The one-dimensional soft-Coulomb model of [Be–H]²⁺

Three electrons on a continuous line repel by w(r) = 1/√(r² + 1), in atomic units. Fixed nuclei of charges 4 and 1 at x = −1 and 1 attract each with v(x) = −4/√((x + 1)² + 1) − 1/√((x − 1)² + 1). E is the lowest doublet, and E′ the lowest quartet. Nuclear repulsion is not included.

Bounds, including those on v, orbital energies and Onsager's cost, are rounded outwards (lower ones down, upper ones up). Gaps and the percentage recovered come from the printed numbers.

Cutting the line at ±10 with Neumann conditions can only lower E, and v ≥ −0.533 outside. With one, two or three electrons out there, their repulsion dropped and the rest bounded as below, the energy is at least −6.598 − 0.533 = −7.131, −3.696 − 2 × 0.533 = −4.762 or −3 × 0.533 = −1.599. So a lower bound for |x| < 10 holds on the whole line, up to −7.131.

At the nuclei, v(−1) = −4 − 1/√5 = −4.447 and v(1) = −4/√5 − 1 = −2.789. Inside the cuts, orbitals 1 to 6 have energies of at least −3.696, −2.588, −1.897, −1.372, −1.027, −0.794. Dropping w gives E ≥ −2 × 3.696 − 2.588 = −9.980.

Onsager: w is positive definite, so the three electrons with countercharges 1.9 and 0.7 at −1 and 1 have energy ≥ 0, self-terms included. In place of their repulsion, v becomes −2.1/√((x + 1)² + 1) − 0.3/√((x − 1)² + 1), at a cost of ½(3 + 1.9² + 0.7²)w(0) + 1.33w(2) ≤ 4.145. The new levels inside the cuts give E ≥ −2 × 1.716 − 0.999 − 4.145 = −8.576, recovering 73% of w's effect (about 1.93).

A preliminary trial state gives E ≤ −8.05. Bazley's inequality w ≥ P[P(w + c)⁻¹P]⁻¹P − c holds for any projection P and shift c > 0. If P keeps the orbital products with energy under the cutoff −8.05 + 3c, all others stay at or above −8.05, and a finite matrix gives the bound. Projected singly, the pairs in the orbitals (1,1,2), even or odd under exchange, would trade means for harmonic means:
pair | number | ⟨w⟩ | 1/⟨1/(w + 0.15)⟩ − 0.15
(1,1) even | 1 | 0.808 | 0.770
(1,2) odd | 1.5 | 0.645 − 0.090 ≈ 0.555 | 0.518
(1,2) even | 0.5 | 0.645 + 0.090 ≈ 0.735 | 0.678
First order is about −9.980 + 0.808 + 1.5 × 0.555 + 0.5 × 0.735 ≈ −7.972. The cutoff −7.6 keeps 14 doublets and gives −8.073. The best trial state's main configurations in the first eight orbitals have these uncertified weights.
orbitals | energy | in that matrix's lowest state | in the best trial state
(1,1,2) | −2 × 3.696 − 2.588 = −9.980 | 0.9301 | 0.9230
(1,1,4) | −2 × 3.696 − 1.372 = −8.764 | 0.0289 | 0.0315
(1,1,3) | −2 × 3.696 − 1.897 = −9.289 | 0.0249 | 0.0255
(1,2,3) | −3.696 − 2.588 − 1.897 = −8.181 | 0.0145 | 0.0171
(1,1,6) | −2 × 3.696 − 0.794 = −8.186 | 0.0007 | 0.0008
(1,2,5) | −3.696 − 2.588 − 1.027 = −7.311 | left out | 0.0003
(1,2,2) | −3.696 − 2 × 2.588 = −8.872 | 0.0005 | 0.0003
all others | – | 0.0004 | 0.0015

Rayleigh–Ritz with walls at ±10 gives upper bounds, and gaps are relative to w's effect, 1.93.
c | cutoff | Neumann states | lower | upper | gap | time
0.15 | −7.6 | 14 | −8.073 | −8.049 | 1.2% | 30 ms
0.5 | −6.55 | 36 | −8.0609 | −8.0509 | 0.52% | 30 ms
1 | −5.05 | 112 | −8.0549 | −8.0523 | 0.13% | 50 ms
2 | −2.05 | 643 | −8.05319 | −8.05280 | 0.020% | 0.21 s
So −8.05319 ≤ E ≤ −8.05280. The trial state has ⟨Σw⟩ ≈ 1.83 and largest natural occupations 1.994, 0.999, 0.005, 0.001, with 2.15 and 0.85 electrons nearest to x = −1 and 1.

The same method encloses the other state.
state | bound without w (inside the cuts) | main orbitals and weight | lower | upper | minus E
lowest quartet | −8.181 | (1,2,3), 93% | −6.777385 | −6.777304 | [1.275415, 1.275886]

Moving the two nuclei gives:
distance | nuclear repulsion | that plus E | E′ − E
1 | 4w(1) = 2.8284 | [−5.71740, −5.71693] | [1.52335, 1.52427]
1.5 | 4w(1.5) = 2.2188 | [−6.08019, −6.07976] | [1.39254, 1.39338]
2 | 4w(2) = 1.788854 | [−6.26434, −6.26394] | [1.275415, 1.275886]
2.5 | 4w(2.5) = 1.4856 | [−6.34971, −6.34891] | [1.18643, 1.18756]
3.5 | 4w(3.5) = 1.0989 | [−6.39194, −6.39116] | [1.08090, 1.08235]
The total falls at each step outwards.